NO¹⁴⁺ at a bond length of 4, lowest δ state: finding a lower bound with a short, complete proof

An electron moves around two fixed nuclei on the z axis: A, of charge 8, at z = −2, and B, of charge 7, at z = 2. Its distances are a from A and b from B. E is the lowest level with angular momentum 2 about the z axis. In atomic units, without the constant Coulomb energy between A and B,
  H = −∇²/2 + V, with V = −8/a − 7/b.
A large variational calculation gives a computed E, which guides the searches but is not used in the proofs. The task is to prove a lower bound without a basis set, and to find an upper bound.

Use the prolate spheroidal coordinates λ = (a + b)/4 and μ = (a − b)/4, and let p = λ² − μ², so that λ ≥ 1, −1 ≤ μ ≤ 1 and V = μ/(2p) − 15λ/(2p). The lowest state is unique and has no nodes beyond those that its symmetry forces, so it is χ times a function of λ and μ, where χ = (x + iy)². As ∇²χ = 0, ∇²(χf) = χΔf, where Δf = ∇²f + 2∇χ·∇f/χ. Then
  |∇λ|² = (λ² − 1)/(4p), |∇μ|² = (1 − μ²)/(4p), ∇λ·∇μ = 0, Δλ = 3λ/(2p), Δμ = −3μ/(2p).

The local energy of φ = χ exp(−S) is
  W = Hφ/φ = V + ΔS/2 − |∇S|²/2.
For any state ψ of this form, integration by parts gives ⟨ψ|H − W|ψ⟩ = ∫|∇ψ − ψ∇φ/φ|²/2 ≥ 0, so E ≥ inf W (Barta's inequality). Here S must be finite inside the region. It may have cusps, but no kink across a surface, which would add a delta function to W. To be checked by hand, the proof must be short, so allow at most 15 terms in the numerator of W minus a constant, as one fraction in λ and μ. Limits are for ε → 0⁺. Proved bounds are rounded outwards, the window comes from the printed bounds, and its percentage is rounded up.

A beam search adds simple terms to S one at a time, within that limit, with constants sized from the variational calculation. At each step it keeps up to three forms of S, judged by their gap to the computed E and the length of the numerator, and in all it tries about 70. The steps below retrace the start of the winning form, and show in hindsight that all but the last fall short of the final bound. Each new term is compared with others that are picked afterwards, from those that do clearly worse, or from the best few of those that are too long for the search.

Start with S = αλ + βμ, for which
  W = −α²(λ² − 1)/(8p) − β²(1 − μ²)/(8p) + 3(α − 10)λ/(4p) + (2 − 3β)μ/(4p).
A search over simple configurations finds a few that bound inf W from above.
  At λ = 1, μ = ε − 1 (at A), εW tends to C₁ = 3α/8 + 3β/8 − 4, which must not be negative.
  At λ = 1.5, μ = 1 (on the axis, 1.0 from B), W is W₁ = −α²/8 + 9α/10 − 3β/5 − 43/5.
So inf W ≤ W₁ + 8C₁/5 = −α²/8 + 3α/2 − 15 = −21/2 − (α − 6)²/8. Whatever the coefficients, that is at most −10.5.

Some candidates for a term γf, with all the coefficients optimized (computed):
  f | terms in the numerator | best γ | inf W
  μ³ | 8 | no gain (meaning under about 1% of what is left to gain)
  λμ | 7 | no gain
  μ² | 7 | −2.4 | −5.5
  λμ² | 11 | −3.1 | −6.7
  μ²/(1 + μ²) | 21 | −7.7 | −6.0
  ln(1 + λ² − μ²) | 22 | 5.3 | −6.1
Another candidate within the limit, ln(2 − μ), does better at this step. But the winning form has f = μ², for which Δf = (1 − 7μ²)/(2p), so that S = αλ + βμ + γμ² and
  W = γ(1 − μ²)/(4p) − α²(λ² − 1)/(8p) + 3(α − 10)λ/(4p) + (2 − 3β)μ/(4p) − 3γμ²/(2p) − (1 − μ²)(β + 2γμ)²/(8p).
A search over simple configurations finds a few that bound inf W from above.
  At λ = 1.25, μ = −0.75 (1.0 from A), W is W₁ = −9α²/128 − 7β²/128 + 21βγ/128 − 63γ²/512 + 15α/16 + 9β/16 − 47γ/64 − 39/4.
  At λ = 2, μ = 1 (on the axis, 2.0 from B), W is W₂ = −α²/8 + α/2 − β/4 − γ/2 − 29/6.
So inf W ≤ 8W₁/9 + W₂/9 = −11α²/144 − 7β²/144 + 7βγ/48 − 7γ²/64 + 8α/9 + 17β/36 − 17γ/24 − 497/54 = −45497/8316 − (11α − 64)²/1584 − (14β − 21γ − 68)²/4032. Whatever the coefficients, that is at most −5.47.

Some candidates for a term δf, with all the coefficients optimized (computed):
  f | terms in the numerator | best δ | inf W
  1/λ² | 12 | 0.12 | −5.478
  λμ | 11 | no gain
  μ⁴/λ² | 18 | 0.24 | −5.480
  μ³ | 9 | −0.77 | −5.335
  μ/λ | 15 | −0.22 | −5.491
  μ⁵ | 12 | −0.27 | −5.389
The winning form has f = μ³, for which Δf = 3(μ − 4μ³)/(2p), so that S = αλ + βμ + γμ² + δμ³.
The winning form has two more terms, ln(λ) and μ⁵, which raise inf W to about −5.2850 (computed). But no short proof is found beyond this step, so stop here.
This step's optimum has α ≈ 5.72, β ≈ 2.47, γ ≈ −2.47 and δ ≈ −0.773. To leave room to round the coefficients, aim for E ≥ −5.34. No short proof of that is found, nor of E ≥ −5.36, so settle for E ≥ −5.4. The best bound proved along the way is E ≥ −5.29, with S = 309λ/50 + 72μ/25 − 127μ²/50 − 63μ³/50 − 3 ln(λ)/5 + μ⁵/5, but its proof is not short enough to check by hand.

Round the coefficients to fractions one at a time, optimizing the rest again. Repeat with larger denominators, and keep the shortest proof found. With S = 5.75λ + 2.5μ − 2.5μ² − 0.75μ³,
  p(V + 5.4) = 27λ²/5 − 15λ/2 + μ/2 − 27μ²/5
  pΔS/2 = 69λ/16 − 5/8 − 39μ/16 + 35μ²/8 + 9μ³/4
  p|∇S|²/2 = 529(λ² − 1)/128 + (1 − μ²)(2.5 − 5μ − 2.25μ²)²/8
The variables separate, as p(W + 5.4) = F + G with
  F = 529/128 − 51λ/16 + 811λ²/640
  G = −5/8 − 31μ/16 − 41μ²/40 + 9μ³/4 − (1 − μ²)(2.5 − 5μ − 2.25μ²)²/8
Numerically, F is lowest near λ = 1.26, at 2.128, and G near μ = −0.64, at −2.080. As p > 0, it is enough to prove F ≥ 2.1 and G ≥ −2.1.
Clearing the denominators of F,
  N = 640(F − 2.1) = 1301 − 2040λ + 811λ²
Put λ = 1 + w, with w ≥ 0. Then
  N = 72 − 418w + 811w²
Rounding each coefficient down gives N ≥ 6Q, where
  Q = 12 − 70w + 135w²
    Its terms come closest to cancelling near w = 0.3, so try simple squares, including some that are small there, and choose among them by linear programming:
    = 5(2 − 7w)²/2 + 2 + 25w²/2
Clearing the denominators of G,
  M = 640(2.1 + G) = 444 + 760μ − 1256μ² − 2360μ³ + 695μ⁴ + 1800μ⁵ + 405μ⁶
Put μ = 1 − 2v, with 0 ≤ v ≤ 1. Then
  M = 488 − 10756v + 79636v² − 212160v³ + 252320v⁴ − 135360v⁵ + 25920v⁶
    Its terms come closest to cancelling near v = 0.82, so try simple squares, including some that are small there, and choose among them by linear programming:
    = 17(1 − v)²(4 − 41v + 45v²)² + 27(1 − v)(4 − 41v + 45v²)²/2 + 270v²(1 − v)(2 − 3v²)² + 165v²(2 − 3v²)²/2 + 6685v³(1 − v)⁴/2 + v(1 − v)²(1 − v²)(24 + 536v + 3653v²)/4 + 2v + 3v²/2 + 3v³/4 + v⁵/2 + 3v⁷/4
In the final forms, every term is a product of squares and of factors that are nonnegative in the allowed ranges, so W ≥ −5.4 everywhere, and E ≥ −5.4.

For an upper bound, try ψ = χP exp(−S), with S = αλ and P a polynomial. With the parameters optimized (computed), a constant polynomial gives −4.515. Add up to three more terms, one at a time, for as long as each closes at least 5% of the gap to the computed E and leaves the working short.
For the first of them, 10 candidates are tried. The best, and a few of those that do clearly worse, would give:
  μ²: −4.889
  λ²μ²: −4.884
  λ²: −4.516
  μ⁴: −4.975
  λμ: −4.676
Keep μ⁴.
The other nine are tried for the next term, and are listed in the same way:
  μ³: −5.229
  μ²: −4.989
  λμ²: −4.989
  μ: −5.070
Keep μ³.
The other eight are tried for the next term, and are listed in the same way:
  λ²: −5.229
  λ²μ²: −5.233
  λμ: −5.234
  μ²: −5.235
  λ: −5.229
Keep μ².

Take S = 17λ/3 and P = 1 + 23μ⁴ − 21μ³ + 3μ². By the variational principle E ≤ ⟨WP² + |∇P|²/2⟩/⟨P²⟩, where ⟨X⟩ is the mean of X with weight |χ|² exp(−2S). Here
  W = V + ΔS/2 − |∇S|²/2 = (289 − 234λ + 36μ − 289λ²)/(72p)
  P² = 1 + 6μ² − 42μ³ + 55μ⁴ − 126μ⁵ + 579μ⁶ − 966μ⁷ + 529μ⁸
  |∇P|²/2 = (36μ² − 756μ³ + 5037μ⁴ − 10836μ⁵ + 3391μ⁶ + 11592μ⁷ − 8464μ⁸)/(8p)
The volume element times |χ|² is proportional to (1 − μ²)²(λ² − 1)²(λ² − μ²), with μ from −1 to 1 and λ from 1 to ∞. Every integrand is then a polynomial times exp(−kλ), and the integrals Aₙ of λⁿ exp(−kλ) obey Aₙ = A₀ + nAₙ₋₁/k.
With the exact means, ⟨P²⟩ ≈ 17.481 and ⟨WP² + |∇P|²/2⟩ ≈ −91.493, which proves E ≤ −5.233.

Together, −5.4 ≤ E ≤ −5.233, a window of 0.167. The continuum for this symmetry starts at 0, so the state is bound, and the window is at most 3.2% of its binding energy.